Diffusion coefficient of a lattice gas whose particles have two internal states

Each site of an infinite chain is empty (0) or holds one particle, in state X or Y. Strings of adjacent sites change at these rates, which add where two rules make the same change:
X0 ⇌ 0X: 4 both ways
Y0 ⇌ 0Y: 1 both ways
XY ⇌ YX: 2 both ways
X ⇌ Y: 1/2 forward, 1 back
XY ⇌ YY: 1 forward, 2 back
YX ⇌ YY: 1 forward, 2 back
In equilibrium the sites are independent, and 0, X, Y have probabilities 1/4, 1/2, 1/4. Particles are conserved, so there is no gap: if nothing else is conserved, hydrodynamics predicts that a wave of small wave number k relaxes at the rate Dk². Bound the Green–Kubo coefficient D.

Bounds are rounded outwards (lower ones down, upper ones up). Percentages come from the printed bounds, and the one after “at least” is rounded down.

The density is 3/4, and the particle number's variance per site is χ = 3/16. By the Varadhan–Spohn formula, Dχ is the infimum of ΣPc(d + δG)². The sum is over the forward moves, of probability P, rate c and particle displacement d, and δG is the change in any weighted count G of local patterns. G = 0 gives Dχ ≤ (1/8)(4) + (1/16) = 9/16, so D ≤ 3.

Upper bounds. Let N count a pattern, with * for any site. Scaling one count optimally removes b²/A, where b = ΣPc·d·δG and A = ΣPc·δG². For G = N(XY) − N(YX), the flux Pc splits by (d, δG), apart from (0, 0), as (0, −2): 1/64, (0, −1): 11/64, (0, 1): 5/64, (1, −2): 1/64, (1, −1): 1/32, (1, 0): 19/64, (1, 1): 3/16, (1, 2): 1/32. The distinct gains from a pattern of up to 3 sites that contains no 0, alone or less its mirror image:
G | b | A | D ≤
N(XY) | 3/32 | 1/2 | 2.907
N(XXY) | 3/64 | 9/32 | 2.959
N(XYY) | 3/128 | 19/64 | 2.991
N(XY) − N(YX) | 3/16 | 23/32 | 2.740
N(XXY) − N(YXX) | 3/32 | 47/128 | 2.873
N(XYY) − N(YYX) | 3/64 | 135/512 | 2.956
Together, N(XY) − N(YX), N(X*Y) − N(Y*X) and N(XYY) − N(YYX) have A = [[368,−160,84], [−160,416,66], [84,66,135]]/512 and b = (3/16, 0, 3/64). The weights −A⁻¹b = (−0.356, −0.156, 0.120) remove b·A⁻¹b, and give D ≤ 2.674.

Lower bounds. Take other reversible rates a, of either sign, on the same moves, such that forward minus backward rates in a window equal h(window less its last site) − h(window less its first). Then ΣPa·δG = 0 for every G, and Cauchy–Schwarz gives Dχ ≥ (ΣPad)²/Σ(Pa²/c).
With each rule padded to 2 sites (an odd extra site goes on the right), take a = 11 for X0→0X (c = 4), 7 for Y0→0Y (c = 1), 3 for XY→YX (c = 2), 1 for XY→YY (c = 3/2), −1 for YX→YY (c = 1), and otherwise 0. Here c counts only the rules as padded. Then h = 11[X] + 7[Y], where brackets test a pattern. So Dχ ≥ (29/16)²/(731/96), and D ≥ 2.300.
With each rule padded to 3 sites (an odd extra site goes on the right), take a = 20 for X00→0X0 (c = 4), 20 for X0X→0XX (c = 4), 20 for X0Y→0XY (c = 4), 10 for Y00→0Y0 (c = 1), 10 for Y0X→0YX (c = 1), 10 for Y0Y→0YY (c = 1), 4 for XY0→YX0 (c = 2), 3 for XYX→YXX (c = 2), 3 for XYY→YXY (c = 2), 2 for 0XX→0YX (c = 1/2), 2 for 0XY→0YY (c = 1/2), −2 for XX0→XY0 (c = 1/2), −2 for YX0→YY0 (c = 3/2), −1 for YXX→YYX (c = 3/2), −1 for YXY→YYY (c = 3/2), 1 for XYX→YYX (c = 1), 1 for XYY→YYY (c = 1), and otherwise 0. Here c counts only the rules as padded. Then h = 20[X*] − 2[XX] − 2[XY] + 10[Y*] + 4[YX] + 4[YY]. So Dχ ≥ (25/8)²/(4015/192), and D ≥ 2.490.

Optimizing over all patterns, or all such rates, within a window:
sites | independent choices of a | D ≥ | D ≤ | seconds
2 | 3 | 2.302 | 2.740 | <0.01
3 | 7 | 2.492 | 2.674 | 0.2
4 | 24 | 2.555 | 2.655 | 0.09
5 | 68 | 2.603 | 2.650 | 1
6 | 209 | 2.620 | – | 2

So 2.620 ≤ D ≤ 2.650, a width of 1.1% of the upper bound. The uncorrelated estimate G = 0 is too high by at least 13%. With the same rates at other densities (a on 5 sites, G on 4):
density | bound from G = 0 | D ≥ | D ≤
1/4 | 3.000 | 2.869 | 2.887
1/2 | 3.000 | 2.737 | 2.772
9/10 | 3.000 | 2.522 | 2.584
27/28 | 3.000 | 2.487 | 2.554